Sturmian bounds for H₁₃¹²⁺ as a centred truncated tetrahedron

Nucleus 1 (charge 1) is at the origin; nuclei 2–13 (charge 1) are 2.5 from the origin along the permutations of (3,1,1) with an even number of signs changed. They are held fixed. An electron in ℝ³, at distances r₁, …, r₁₃ from them, has H = −½Δ − 1/r₁ − … − 1/r₁₃ in atomic units. We enclose its ground energy E.

Bounds are rounded outwards (lower ones down, upper ones up), and the ratios Mv/v up for E's lower bound and down for its upper one. Gaps and percentages of −E come from the printed bounds.

The point group Td makes the sites within {2–13} equivalent. The table gives the distances Rᵢⱼ, the potential of the other charges Zⱼ, and ⟨H⟩ (rounded up) in each nucleus's own 1s orbital. Distances, overlaps and matrices are shown rounded, but used unrounded.
site | to 1 | to 2–13 | Σ Zⱼ/Rᵢⱼ | 1s energy
1 | – | 2.5 (×12) | 4.80 | −5.18
2 | 2.5 | 2.13 (×3), 3.69 (×4), 4.26 (×2), 4.77 (×2) | 3.78 | −4.20
Site 1 gives E ≤ −5.18, and merging all 13 units of charge gives E ≥ −84.5.

In the inner product of −½Δ + k²/2, k/rᵢ = Σₙ Pᵢₙ/n, where Pᵢₙ projects on the n² Sturmians of shell n about site i (hydrogen orbitals, all with exponent k). So H ≥ −k²/2 exactly when K = Σ ZᵢPᵢₙ/n is at most k (Birman–Schwinger). Past shell N, replacing 1/n by 1/(N+1) raises K and gives a lower bound on E, while replacing it by 0 gives an upper bound. As Σₙ Pᵢₙ = 1, either leaves a finite matrix.

For N = 1, K ≤ 6.5 + ½Σ ZᵢPᵢ₁, and that sum's nonzero eigenvalues are those of Mᵢⱼ = S(Rᵢⱼ)Zⱼ, with the overlap S(R) = (1+kR)e^(−kR). For a positive v, the top one lies between the least and greatest (Mv)ᵢ/vᵢ (Collatz–Wielandt). At k = 7.1, S(2.13) = 4.3×10⁻⁶ and the rest are under 0.0005. With v = 1 the greatest ratio is 1.001. So K ≤ 6.5 + 1.001/2 ≤ 7.1, and E ≥ −25.205.
For the upper bound, K ≥ Σ ZᵢPᵢ₁. At k = 1.6, S(2.13) = 0.146, S(2.5) = 0.092, S(3.69) = 0.019, S(4.26) = 0.0085 and S(4.77) = 0.0042. Here are M, with its columns summed over equivalent sites, and a v:
M | 1 | 2–13 | v | Mv/v
1 | 1 | 1.099 | 1 | 2.098
2 | 0.092 | 1.537 | 1 | 1.628
So K reaches 1.628 ≥ 1.6, and E ≤ −1.28.

More shells, with k tuned, give these bounds in interval arithmetic. Only functions invariant under Td are needed, as the ground state is positive.
N | functions | tail 13/(N+1) | lower | upper | gap/(−E) | time
1 | 2 | 13/2 | −24.6 | −1.3 | 441% | 30 ms
2 | 6 | 13/3 | −12.6 | −2.1 | 199% | 20 ms
3 | 13 | 13/4 | −8.03 | −2.93 | 97% | 20 ms
4 | 25 | 13/5 | −6.07 | −3.73 | 44% | 30 ms
6 | 67 | 13/7 | −5.34 | −4.99 | 6.6% | 40 ms
8 | 140 | 13/9 | −5.298 | −5.261 | 0.70% | 70 ms
12 | 414 | 1 | −5.2869 | −5.2780 | 0.17% | 0.4 s
16 | 917 | 13/17 | −5.2849 | −5.2813 | 0.068% | 1.5 s
20 | 1718 | 13/21 | −5.2843 | −5.2823 | 0.038% | 6.8 s
From N = 12 to 20 the gap falls like N^−2.9. The upper bound passes site 1's −5.18 by N = 8. An uncertified Ritz calculation in 559 Gaussians gives −5.2834.

A cut only misprices the weight beyond it. Here, uncertified, are the N = 20 trial state's weights ⟨Pᵢₙ⟩ in percent, the Gaussians' ⟨1/rᵢ⟩ = −∂E/∂Zᵢ, and the same derivative of the N = 2 lower bound.
site | n=1 | 2 | 3 | 4 | 5 | 6 | 7 | n>7 | ⟨1/rᵢ⟩ | at N=2
1 | 31.9 | 35.6 | 20.6 | 8.7 | 2.6 | 0.3 | <0.1 | 0.3 | 1.08 | 1.80
2 | 0.8 | 3.1 | 9.5 | 20.7 | 28.7 | 23.6 | 10.0 | 3.6 | 0.402 | 1.93
So ⟨−½Δ⟩ ≈ −5.283 + 1.08 + 12×0.402 ≈ 0.62. Cutting only some sites from 12 shells to 2 drops the lower bound from −5.287 to −12.51 for {2–13} (137% of −E) and −5.314 for {1} (0.51%).

Taking one nucleus away, with the others fixed, releases its repulsion less the rise in E:
removed | N | new E | repulsion lost | net energy released
1 | 16 | [−4.4664, −4.4623] | 4.8 | [3.9780, 3.9841]
2 | 7 | [−4.931, −4.860] | [3.7788, 3.7789] | [3.354, 3.428]
Losing nucleus 1 provably releases most among these.